Where are the electrons of the protactinium atom?

The protactinium atom has 91 electrons and a fixed nucleus, with H = Σᵢ(−½∇ᵢ² − 91/rᵢ) + W (continuum, nonrelativistic, atomic units), where W sums 1/rᵢⱼ over 4095 pairs. Let n count the electrons within R of the nucleus. Bound ⟨n⟩ in an exact ground state, of energy E, for R = 0.022, 0.075, 0.2, 0.57 and 4.3 bohr.

Bounds are rounded outwards (lower ones down, upper ones up). The gap and percentages come from the printed numbers.

The Hartree–Fock determinant [Rn] 5f³ 6d 7s ⁶L° gives E ≤ −25007. So for any number t, a lower bound L on H + tn gives, in the ground state, t⟨n⟩ ≥ L − E ≥ L + 25007. Smearing the 91 electrons to Gaussians of width s lowers their repulsion, and their difference from a screening charge (charges q shaped like exp(−r²/a²)) has a positive Coulomb energy. Dropping that square gives Onsager's inequality W ≥ Σᵢu(rᵢ) − D, with u(r) = maxₛ[Σq erf(r/√(a² + s²))/r − 1/(√(2π)s)] and D = ΣΣqq′/√(π(a² + a′²)). That leaves independent electrons, whose lowest levels we add up. At t = 0, (q, a) = (4, 0.024), (15.9, 0.09), (38.6, 0.28), (30.5, 0.95) gives D ≤ 9704.83 (the unrounded sum of self-energies near 266, 1121, 2123, 391 and cross terms near 770, 620, 145, 2355, 573, 1341). At a few radii, with one term for each Gaussian and the smeared electron's self-energy last, adding the terms as rounded:

r | best s | u(r) | screened charge 91 − ru
0.01 | 0.012 | 161 + 197 + 155 + 36 − 33 = 516 | 85.8
0.03 | 0.017 | 113 + 189 + 155 + 36 − 23 = 470 | 76.9
0.1 | 0.036 | 40.0 + 136.0 + 148.1 + 36.1 − 11.1 = 349.1 | 56.1
0.3 | 0.084 | 13.3 + 53.0 + 109.8 + 34.9 − 4.7 = 206.3 | 29.1
1 | 0.30 | 4.00 + 15.90 + 38.58 + 25.75 − 1.33 = 82.90 | 8.1
3 | 1.2 | 1.33 + 5.30 + 12.86 + 10.11 − 0.33 = 29.27 | 3.2
10 | 4.2 | 0.400 + 1.589 + 3.857 + 3.047 − 0.095 = 8.798 | 3.0

Lower bounds on the filled levels of −½∇² − 91/r + u are 1s² −3639.61, 2s² −634.96, 2p⁶ −615.96, 3s² −160.96, 3p⁶ −151.24, 3d¹⁰ −132.68, 4s² −40.92, 4p⁶ −36.37, 4d¹⁰ −27.78, 4f¹⁴ −15.82, 5s² −9.12, 5p⁶ −7.32, 5d¹⁰ −4.14, 6s² −1.56, 6p⁶ −1.12, 5f⁵ −0.59, so E ≥ −15716.75 − 9704.83 ≥ −25422. That gap, 415 or 1.7% of the upper bound's size, gets divided by t, so t can't be small, while a large t distorts the atom.

The term tn is a barrier of radius R for t > 0, which bounds the count from below, and a well for t < 0, which bounds it from above. The screening is refitted each time. The table has the best t tried from a round series, and, if that gives information, a smaller and a larger one.

R | t | L | count
0.022 | 1000 | −23534 | ≥ 1.4
0.022 | 2000 | −21880 | ≥ 1.5
0.022 | 5000 | −18760 | ≥ 1.2
0.022 | −700 | −26890 | ≤ 2.7
0.022 | −1500 | −28739 | ≤ 2.5
0.022 | −3000 | −32884 | ≤ 2.7
0.075 | 150 | −23978 | ≥ 6.8
0.075 | 300 | −22659 | ≥ 7.8
0.075 | 700 | −19898 | ≥ 7.2
0.075 | −150 | −27003 | ≤ 13.4
0.075 | −300 | −28745 | ≤ 12.5
0.075 | −700 | −34307 | ≤ 13.3
0.2 | 70 | −23529 | ≥ 21.1
0.2 | 150 | −21637 | ≥ 22.4
0.2 | 300 | −19238 | ≥ 19.2
0.2 | −50 | −26911 | ≤ 38.1
0.2 | −100 | −28559 | ≤ 35.6
0.2 | −200 | −32358 | ≤ 36.8
0.57 | 20 | −24246 | ≥ 38.0
0.57 | 50 | −22740 | ≥ 45.3
0.57 | 100 | −20947 | ≥ 40.6
0.57 | −20 | −26677 | ≤ 83.5
0.57 | −50 | −28823 | ≤ 76.4
0.57 | −100 | −33077 | ≤ 80.7
4.3 | 20 | −23896 | ≥ 55.5
4.3 | 50 | −22062 | ≥ 58.9
4.3 | 100 | −19679 | ≥ 53.2
4.3 | −700 | −89122 | ≤ 91.6 (no information)

For the barrier of height 150 and radius 0.2, (q, a) = (3, 0.021), (10.1, 0.071), (42.1, 0.3), (33.8, 0.97) gives D ≤ 8158.39 and, per electron, the lower bounds 1s² −3551.19, 2s² −537.01, 2p⁶ −520.35, 3s² −108.96, 3p⁶ −94.49, 3d¹⁰ −64.78, 4s² −32.02, 4p⁶ −27.08, 4f¹⁴ −17.94, 4d¹⁰ −17.82, 5s² −7.52, 5p⁶ −5.76, 5d¹⁰ −2.82, 6s² −1.35, 6p⁶ −0.97, 5f⁵ −0.94, so H + tn ≥ −13478.06 − 8158.39 ≥ −21637. Hence ⟨n⟩ ≥ (−21637 + 25007)/150 ≥ 22.4. Keeping the screening of t = 0 would give only 20.7.

For the well of depth 100 and radius 0.2, (q, a) = (4.3, 0.025), (19.9, 0.1), (33.9, 0.24), (30.8, 0.87) gives D ≤ 11033.24 and, per electron, the lower bounds 1s² −3699.68, 2s² −697.99, 2p⁶ −678.04, 3s² −211.87, 3p⁶ −205.38, 3d¹⁰ −192.64, 4s² −40.79, 4p⁶ −35.92, 4f¹⁴ −28.46, 4d¹⁰ −27.61, 5s² −8.39, 5p⁶ −6.61, 5d¹⁰ −3.72, 6s² −1.43, 6p⁶ −1.04, 5f⁵ −0.91, so H + tn ≥ −17524.93 − 11033.24 ≥ −28559. Hence ⟨n⟩ ≤ (−28559 + 25007)/(−100) ≤ 35.6. Keeping the screening of t = 0 would give only 37.0.

Taking the best rows, and that the count lies between 0 and 91:

R | subshells with ⟨r⟩ < R | determinant's count | certified count | enclosed charge 91 − ⟨n⟩
0.022 | 1s | 2.0 | 1.5 to 2.5 | 88.5 to 89.5
0.075 | 1s 2s 2p | 10.0 | 7.8 to 12.5 | 78.5 to 83.2
0.2 | 1s 2s 2p 3s 3p 3d | 28.1 | 22.4 to 35.6 | 55.4 to 68.6
0.57 | 1s 2s 2p 3s 3p 3d 4s 4p 4d 4f | 60.1 | 45.3 to 76.4 | 14.6 to 45.7
4.3 | 1s 2s 2p 3s 3p 3d 4s 4p 4d 4f 5s 5p 5d 5f 6s 6p 6d | 90.0 | 58.9 to 91.0 | 0.0 to 32.1

The intervals span 50%, 47%, 47%, 52% and 36% of the determinant's counts. On average at most 32.1 electrons lie beyond 4.3 bohr.